Lehmann's and Ritz's bounds from two functions for a quadratic-plus-quartic potential in four dimensions

(a) A particle in four dimensions has H = −∇² + V with V = r⁴/2 + r²/4 (ħ²/2m = 1). E₀ < E₁ < … are its levels with angular momentum ℓ = 1. Enclose E₀ and E₁ with 2 × 2 matrices.
(b) As in (a), with V = r⁴/2 + r²/2.

Bounds, including those on roots, are rounded outwards (lower ones down, upper ones up). Percentage gaps come from the rounded numbers as printed.

(a) Writing ψ = rYf(r), with Y a spherical harmonic, makes f a radial function in 6 dimensions, with ∇²f = f″ + 5f′/r and weight r⁵.

The harmonic potential V₀ = 4r² has levels eₙ = 2(4n + 6). Since
  V − V₀ + 225/32 = r⁴/2 − 15r²/4 + 225/32 = (1/2)(r² − 15/4)² ≥ 0
min–max gives E₂ ≥ 28 − 225/32 = 671/32 > 62/3.

Put K = H − 62/3, and take χ₁ = φ = e^(−r²) and χ₂ = r²φ. Then Kχ₁ = (r⁴/2 − 15r²/4 − 26/3)φ and Kχ₂ = (r⁶/2 − 15r⁴/4 − 2r²/3 − 12)φ. Averaging over the normalized φ², ⟨rⁿ⁺²⟩/⟨rⁿ⟩ = (n + 6)/4, so ⟨r²⟩ = 3/2, ⟨r⁴⟩ = 3, ⟨r⁶⟩ = 15/2, ⟨r⁸⟩ = 45/2, ⟨r¹⁰⟩ = 315/4 and ⟨r¹²⟩ = 315. Then
  A₁₁ = (χ₁, Kχ₁) = ⟨r⁴/2 − 15r²/4 − 26/3⟩ = 3/2 − 45/8 − 26/3 = −307/24
  A₁₂ = (χ₁, Kχ₂) = ⟨r⁶/2 − 15r⁴/4 − 2r²/3 − 12⟩ = 15/4 − 45/4 − 1 − 12 = −41/2
  A₂₂ = (χ₂, Kχ₂) = ⟨r⁸/2 − 15r⁶/4 − 2r⁴/3 − 12r²⟩ = 45/4 − 225/8 − 2 − 18 = −295/8
  B₁₁ = (Kχ₁, Kχ₁) = ⟨r⁸/4 − 15r⁶/4 + 259r⁴/48 + 65r² + 676/9⟩ = 45/8 − 225/8 + 259/16 + 195/2 + 676/9 = 23947/144
  B₁₂ = (Kχ₁, Kχ₂) = ⟨r¹⁰/4 − 15r⁸/4 + 451r⁶/48 + 29r⁴ + 457r²/9 + 104⟩ = 315/16 − 675/8 + 2255/32 + 87 + 457/6 + 104 = 26203/96
  B₂₂ = (Kχ₂, Kχ₂) = ⟨r¹²/4 − 15r¹⁰/4 + 643r⁸/48 − 7r⁶ + 814r⁴/9 + 16r² + 144⟩ = 315/4 − 4725/16 + 9645/32 − 105/2 + 814/3 + 24 + 144 = 45281/96
and the overlaps are S = [[1, 3/2], [3/2, 3]]. A is negative definite, with determinant 9877/192.

Write E = 62/3 − s. Ritz's det(A + sS) = 0 is 144s² − 2640s + 9877 = 0, with roots of at least 13.0957 and 5.2376. Lehmann's det(B + sA) = 0 is 1422288s² − 26954940s + 108896587 = 0, with roots of at most 13.1131 and 5.8389. The latter is Ritz's method for 1/K on the vectors Kχ, and gives lower bounds on E₀ and E₁, since K has no third negative level.

So 7.5535 ≤ E₀ ≤ 7.5710 and 14.8277 ≤ E₁ ≤ 15.4291, gaps of 0.23% and 7.9% of the numerical spacing. The uncertified numerical values are 7.55880 and 15.16759.

(b) The harmonic potential V₀ = 4r² has levels eₙ = 2(4n + 6). Since
  V − V₀ + 49/8 = r⁴/2 − 7r²/2 + 49/8 = (1/2)(r² − 7/2)² ≥ 0
min–max gives E₂ ≥ 28 − 49/8 = 175/8.

Put K = H − 175/8, and take χ₁ = φ = e^(−r²) and χ₂ = r²φ. Then Kχ₁ = (r⁴/2 − 7r²/2 − 79/8)φ and Kχ₂ = (r⁶/2 − 7r⁴/2 − 15r²/8 − 12)φ. Averaging over the normalized φ², ⟨rⁿ⁺²⟩/⟨rⁿ⟩ = (n + 6)/4, so ⟨r²⟩ = 3/2, ⟨r⁴⟩ = 3, ⟨r⁶⟩ = 15/2, ⟨r⁸⟩ = 45/2, ⟨r¹⁰⟩ = 315/4 and ⟨r¹²⟩ = 315. Then
  A₁₁ = (χ₁, Kχ₁) = ⟨r⁴/2 − 7r²/2 − 79/8⟩ = 3/2 − 21/4 − 79/8 = −109/8
  A₁₂ = (χ₁, Kχ₂) = ⟨r⁶/2 − 7r⁴/2 − 15r²/8 − 12⟩ = 15/4 − 21/2 − 45/16 − 12 = −345/16
  A₂₂ = (χ₂, Kχ₂) = ⟨r⁸/2 − 7r⁶/2 − 15r⁴/8 − 12r²⟩ = 45/4 − 105/4 − 45/8 − 18 = −309/8
  B₁₁ = (Kχ₁, Kχ₁) = ⟨r⁸/4 − 7r⁶/2 + 19r⁴/8 + 553r²/8 + 6241/64⟩ = 45/8 − 105/4 + 57/8 + 1659/16 + 6241/64 = 12013/64
  B₁₂ = (Kχ₁, Kχ₂) = ⟨r¹⁰/4 − 7r⁸/2 + 51r⁶/8 + 281r⁴/8 + 3873r²/64 + 237/2⟩ = 315/16 − 315/4 + 765/16 + 843/8 + 11619/128 + 237/2 = 38835/128
  B₂₂ = (Kχ₂, Kχ₂) = ⟨r¹²/4 − 7r¹⁰/2 + 83r⁸/8 + 9r⁶/8 + 5601r⁴/64 + 45r² + 144⟩ = 315/4 − 2205/8 + 3735/16 + 135/16 + 16803/64 + 135/2 + 144 = 33219/64
and the overlaps are S = [[1, 3/2], [3/2, 3]]. A is negative definite, with determinant 15699/256.

Write E = 175/8 − s. Ritz's det(A + sS) = 0 is 64s² − 1264s + 5233 = 0, with roots of at least 13.8436 and 5.9063. Lehmann's det(B + sA) = 0 is 334912s² − 6761072s + 29360721 = 0, with roots of at most 13.8645 and 6.3232.

So 8.0105 ≤ E₀ ≤ 8.0314 and 15.5518 ≤ E₁ ≤ 15.9687, gaps of 0.27% and 5.4% of the numerical spacing. The uncertified numerical values are 8.01551 and 15.78914.